First hole band in a continuum model of twisted bilayer MoS₂ at 3°

Take a moiré period of 6.0 nm and a mass of 0.55 mₑ, rounded so that a wave p = (h, j), in reciprocal vectors 60° apart, costs 101|p|² = 101(h² + hj + j²) meV. Summing over g = (1, 0), (−1, 1), (0, −1), and with illustrative couplings, one valley's holes see −30 Σ cos(g·r + 108°) in layer 1 and −30 Σ cos(g·r − 108°) in layer 2. Tunnelling out of layer 2 multiplies by −6 Σ exp(iq·r), over q = (−1/3, −1/3), (2/3, −1/3), (−1/3, 2/3). Bloch vector k has p = k + G + K in layer 1 and k + G − K in layer 2, with K = (1/3, 1/3). G is any reciprocal vector. With bands E₁(k) ≤ E₂(k) ≤ …, bound the first one's width W and the gap Δ = min E₂ − max E₁, and test whether the band is topological.

Bounds not marked as approximate are rounded outwards (lower ones down, upper ones up), scaled squared distances up and margins down. Percentages and bounds on W and Δ come from the printed numbers.

The potential is at least −88.1 and the tunnelling at most 18 in norm, so H ≥ 101|p|² − 106.1. Using that on the waves beyond a cutoff, in the Schur complement, gives a lower matrix to set against Ritz's. At Γ and ±K, combine each wave with its turns by 120°, which takes (1, 0) to (−1, 1), and by 240°, weighted by 1, ωᵐ and ω²ᵐ, with ω = exp(2πi/3). H conserves this rotation index m, and the waves with |p|² ≤ 1/3 give these small matrices:

k | m | layer: diagonal entry | size of coupling | lowest level ≤ | with more waves
Γ | 0 | 1: 101/3 − 30 cos 108° ≈ 42.94; 2: 101/3 − 30 cos 108° ≈ 42.94 | 12 | 30.94 | [28.37, 28.38]
Γ | 1 | 1: 101/3 − 30 cos 228° ≈ 53.741; 2: 101/3 − 30 cos 228° ≈ 53.741 | 6 | 47.75 | [38.02, 38.03]
Γ | 2 | 1: 101/3 − 30 cos 348° ≈ 4.322; 2: 101/3 − 30 cos 348° ≈ 4.322 | 6 | −1.67 | [−8.28, −8.27]
K | 0 | 1: 101/3 − 30 cos 108° ≈ 42.94; 2: 0 | 6√3 | −2.38 | [−16.79, −16.78]
K | 1 | 1: 101/3 − 30 cos 348° ≈ 4.322 | – | 4.33 | [−5.26, −5.25]
K | 2 | 1: 101/3 − 30 cos 228° ≈ 53.741 | – | 53.75 | [44.45, 44.46]

Inversion with the layers swapped gives −K the levels of K, with the same m. In the whole zone |k| ≤ 1/√3, and one lower matrix serves for all levels below 0 if the omitted waves lie higher:

waves | omitted waves at least | upper − lower for E₁ and E₂ at the corners
24 | 101(√(13/3) − 1/√3)² − 106.1 ≈ 122 | up to about 1.8
42 | 101(√(19/3) − 1/√3)² − 106.1 ≈ 274 | up to about 0.062
72 | 101(√(31/3) − 1/√3)² − 106.1 ≈ 596 | up to about 0.00037

The symmetry k → −k, the rotations and a mirror with complex conjugation leave 1/12 of the zone, a triangle with corners Γ = (0, 0), M = (1/2, 0) and K = (1/3, 1/3). Cut it into cells, and let μ ≤ E₁ be the lower matrix's least eigenvalue. For any point c, μ − 101|k − c|² is concave in k, so its least value at the corners bounds the whole cell. With rounded entries, four triangles give E₁ ≥ −17.56:

corners | μ there | c | 101 × squared distance to c | least difference
Γ, M, (1/6, 1/6) | −8.28, −13.52, −12.35 | (0.3, 0) | 9.09, 4.04, 2.36 | −17.56
(1/6, 1/6), (1/3, 1/12), K | −12.35, −13.50, −16.79 | (0.3, 0.29) | 5.00, 3.74, 0.45 | −17.35
(1/3, 1/12), (5/12, 1/6), K | −13.50, −15.56, −16.79 | (0.33, 0.27) | 3.46, 0.94, 0.43 | −17.22
(1/3, 1/12), M, (5/12, 1/6) | −13.50, −13.52, −15.56 | (0.42, 0.16) | 2.03, 1.94, 0.01 | −15.57

From above, freeze each cell's lowest state at its centre. Its energy is convex in k, so the corners prove E₁ ≤ −5.86:

corners | frozen state's energy there
Γ, (1/4, 0), (1/12, 1/12) | −5.86, −9.08, −9.07
(1/12, 1/12), (1/4, 0), (1/6, 1/6) | −8.56, −10.13, −11.41
(1/6, 1/6), M, K | −10.72, −10.90, −15.37
(1/4, 0), M, (1/6, 1/6) | −9.95, −11.42, −10.85

E₂ is bounded from below like E₁, after adding to the lower matrix a large multiple of the projector on the centre's lowest state, which has rank one. Conversely, E₁ ≤ −16.7827 at K, E₁ ≥ −8.2707 at Γ and E₂ ≤ −9.1308 at M, so Δ ≤ −0.8601 and W ≥ 8.5120. The slack is the distance to that, as a share of it. Now bisect the worst cell repeatedly, each half keeping its parent's bound if that is better. Here the corner values and distances aren't rounded.

triangles, at most | min E₁ ≥ | max E₁ ≤ | min E₂ ≥ | W ≤ | slack | time
4 | −17.48 | −5.86 | −10.71 | 11.62 | 37% | 0.1 s
16 | −16.7876 | −8.2699 | −9.1695 | 8.5177 | 0.067% | 0.6 s
64 | −16.7876 | −8.2699 | −9.1311 | 8.5177 | 0.067% | 1.6 s

So 8.5120 ≤ W ≤ 8.5177 and −0.8612 ≤ Δ ≤ −0.8601 meV. The bands overlap in energy, so these bounds don't show that band 1 is separate, or decide its Chern number.

As the tunnelling varies from its 6 meV, these are the lowest state's m and the least margin by which it lies below the next:

tunnelling | Γ | K | −K
2 | 2, by 2.1 | 0, by 10 | 0, by 10
5 | 2, by 5.2 | 0, by 11 | 0, by 11
12 | 2, by 12 | 0, by 13 | 0, by 13
30 | 2, by 6.3 | 0, by 26 | 0, by 26